Making a bootstrap see the offset charge of a loop of three Josephson junctions

Superconducting islands 1 and 2 and the ground, 0, are joined by the junctions 1–0 (area 0.5), 1–2 (flux phase π) and 2–0. A junction of the default area, 1, has capacitance C and Josephson energy 3, in units of e²/2C. H = 4(n − g)ᵀc⁻¹(n − g) + V, where c is the capacitance matrix in units of C, nⱼ = −i ∂/∂φⱼ counts Cooper pairs, with no cut-off, the offset charges are g = (0.25, 0), and
  V = −1.5 cos φ₁ − 3 cos φ₂ + 3 cos(φ₁ − φ₂).
Bound the ground energy E₀.

Bounds, including those on the charging energy, ε and the shift, are rounded outwards (lower ones down, upper ones up). Gaps and percentages come from the printed numbers.

Here c = [1.5, −1; −1, 2], so the charging energy at g = 0 is 4n₁² + 4n₁n₂ + 3n₂². With the offsets it is 4n₁² + 4n₁n₂ + 3n₂² − 2n₁ − n₂ + 0.25. With uⱼ = exp(iφⱼ), n − g has the same commutators as n, so squares alone can't prove more than the ground energy at g = 0. But charges are integers, which makes each of these products P nonnegative:
  n₁(n₁ − 1), n₂(n₂ − 1), (n₁ + n₂)(n₁ + n₂ − 1), (n₁ − n₂)(n₁ − n₂ − 1)

Subtracting
  0.4n₁(n₁ − 1) + 0.4(n₁ + n₂)(n₁ + n₂ − 1)
leaves the charging energy 3.2n₁² + 3.2n₁n₂ + 2.6n₂² − 1.2n₁ − 0.6n₂ + 0.25, which is at least 0.1375 for all real n. Its offset can only raise the energy, so E₀ ≥ 0.1375 + min ε, where ε is the local energy of any exp F under 3.2n₁² + 3.2n₁n₂ + 2.6n₂² + V. Take
  F = 0.17 cos φ₁ + 0.56 cos φ₂ − 0.56 cos(φ₁ − φ₂)
  ∂₁F = −0.17 sin φ₁ + 0.56 sin(φ₁ − φ₂)
  ∂₂F = −0.56 sin φ₂ − 0.56 sin(φ₁ − φ₂)
  ε = −0.8616 − 0.6424 cos φ₁ − 1.39168 cos φ₂ + 0.04624 cos 2φ₁ + 0.15232 cos(φ₁ + φ₂) + 1.39168 cos(φ₁ − φ₂) + 0.40768 cos 2φ₂ − 0.15232 cos(2φ₁ − φ₂) − 0.3136 cos(φ₁ − 2φ₂) + 0.40768 cos(2φ₁ − 2φ₂)
A sum of squares proves ε ≥ −2.39, so E₀ ≥ −2.2525. With more harmonics,
  F = 0.17 cos φ₁ + 0.71 cos φ₂ − 0.71 cos(φ₁ − φ₂) − 0.03 cos 2φ₂ + 0.02 cos(φ₁ − 2φ₂) − 0.03 cos(2φ₁ − 2φ₂)
  ε = −1.3677 − 0.44326 cos φ₁ − 0.799 cos φ₂ + 0.04264 cos 2φ₁ + 0.15052 cos(φ₁ + φ₂) + 0.799 cos(φ₁ − φ₂) + 0.34333 cos 2φ₂ − 0.15052 cos(2φ₁ − φ₂) − 0.01632 cos(φ₁ + 2φ₂) − 0.32746 cos(φ₁ − 2φ₂) − 0.11076 cos 3φ₂ + 0.34333 cos(2φ₁ − 2φ₂) + 0.09372 cos(φ₁ − 3φ₂) + 0.00468 cos 4φ₂ − 0.01632 cos(3φ₁ − 2φ₂) − 0.09372 cos(2φ₁ − 3φ₂) − 0.00432 cos(φ₁ − 4φ₂) + 0.11076 cos(3φ₁ − 3φ₂) + 0.00504 cos(2φ₁ − 4φ₂) − 0.00432 cos(3φ₁ − 4φ₂) + 0.00468 cos(4φ₁ − 4φ₂)
Now ε ≥ −2.13, so E₀ ≥ −1.9925. On the charge states (−1, 1), (0, −1), (0, 0), (0, 1), (1, −1),
  H = [4.25, 0, 1.5, −0.75, 0; 0, 4.25, −1.5, 0, −0.75; 1.5, −1.5, 0.25, −1.5, 1.5; −0.75, 0, −1.5, 2.25, 0; 0, −0.75, 1.5, 0, 2.25],
and the vector (−0.21, 0.21, 1, 0.36, −0.36) gives E₀ ≤ −1.47.

Level L imposes ⟨O†O⟩ ≥ 0 on products of up to L of V's exponentials, or up to L − 1 and one charge, and ⟨O†PO⟩ ≥ 0 on products of up to L − 1. The duals are checked exactly. The gap is the distance to the best upper bound, relative to the shift E₀(g) − E₀(0) ≈ 0.140.

L | free moments | lower bound without P | with P | gap | seconds
1 | 20 | −2.30 | −2.27 | 4.2 | 0.03
2 | 98 | −1.8601 | −1.7351 | 0.37 | 0.4
3 | 248 | −1.8265 | −1.6868 | 0.025 | 8

A trial state with all |nⱼ| ≤ 15 gives E₀ ≤ −1.6833. At g = 0, the last bound without P and a similar trial state put E₀(0) in [−1.8265, −1.8236], so the shift lies in [0.1368, 0.1432]. At level 2 the heaviest term with P is about 0.74 O†PO, with P = (n₁ + n₂)(n₁ + n₂ − 1) and O ≈ 1 − 0.1u₁ − 0.1u₂ − 0.2u₂⁻¹ − 0.2u₁⁻¹u₂, rounded to tenths and without any smaller terms.

kept at level 2 (selected cases) | lower bound | part of the full gain
no P | −1.8601 | 0%
only ⟨P⟩ ≥ 0 | −1.8531 | 5.6%
only single islands' P | −1.7888 | 57.0%
only P = n₁(n₁ − 1) | −1.7888 | 57.0%
only P = n₂(n₂ − 1) | −1.8601 | 0%
only P = (n₁ + n₂)(n₁ + n₂ − 1) | −1.7888 | 57.0%
everything | −1.7351 | 100%

The last optimum without P has ⟨n⟩ = g, and its least ⟨P⟩ is ⟨(n₁ + n₂)(n₁ + n₂ − 1)⟩ = −0.031, which no integer charge allows.

As the first offset varies:

g₁ | E₀, from level 2 and a trial state
0 | [−1.861, −1.823]
0.1 | [−1.847, −1.799]
0.2 | [−1.784, −1.731]
0.3 | [−1.678, −1.629]
0.4 | [−1.558, −1.522]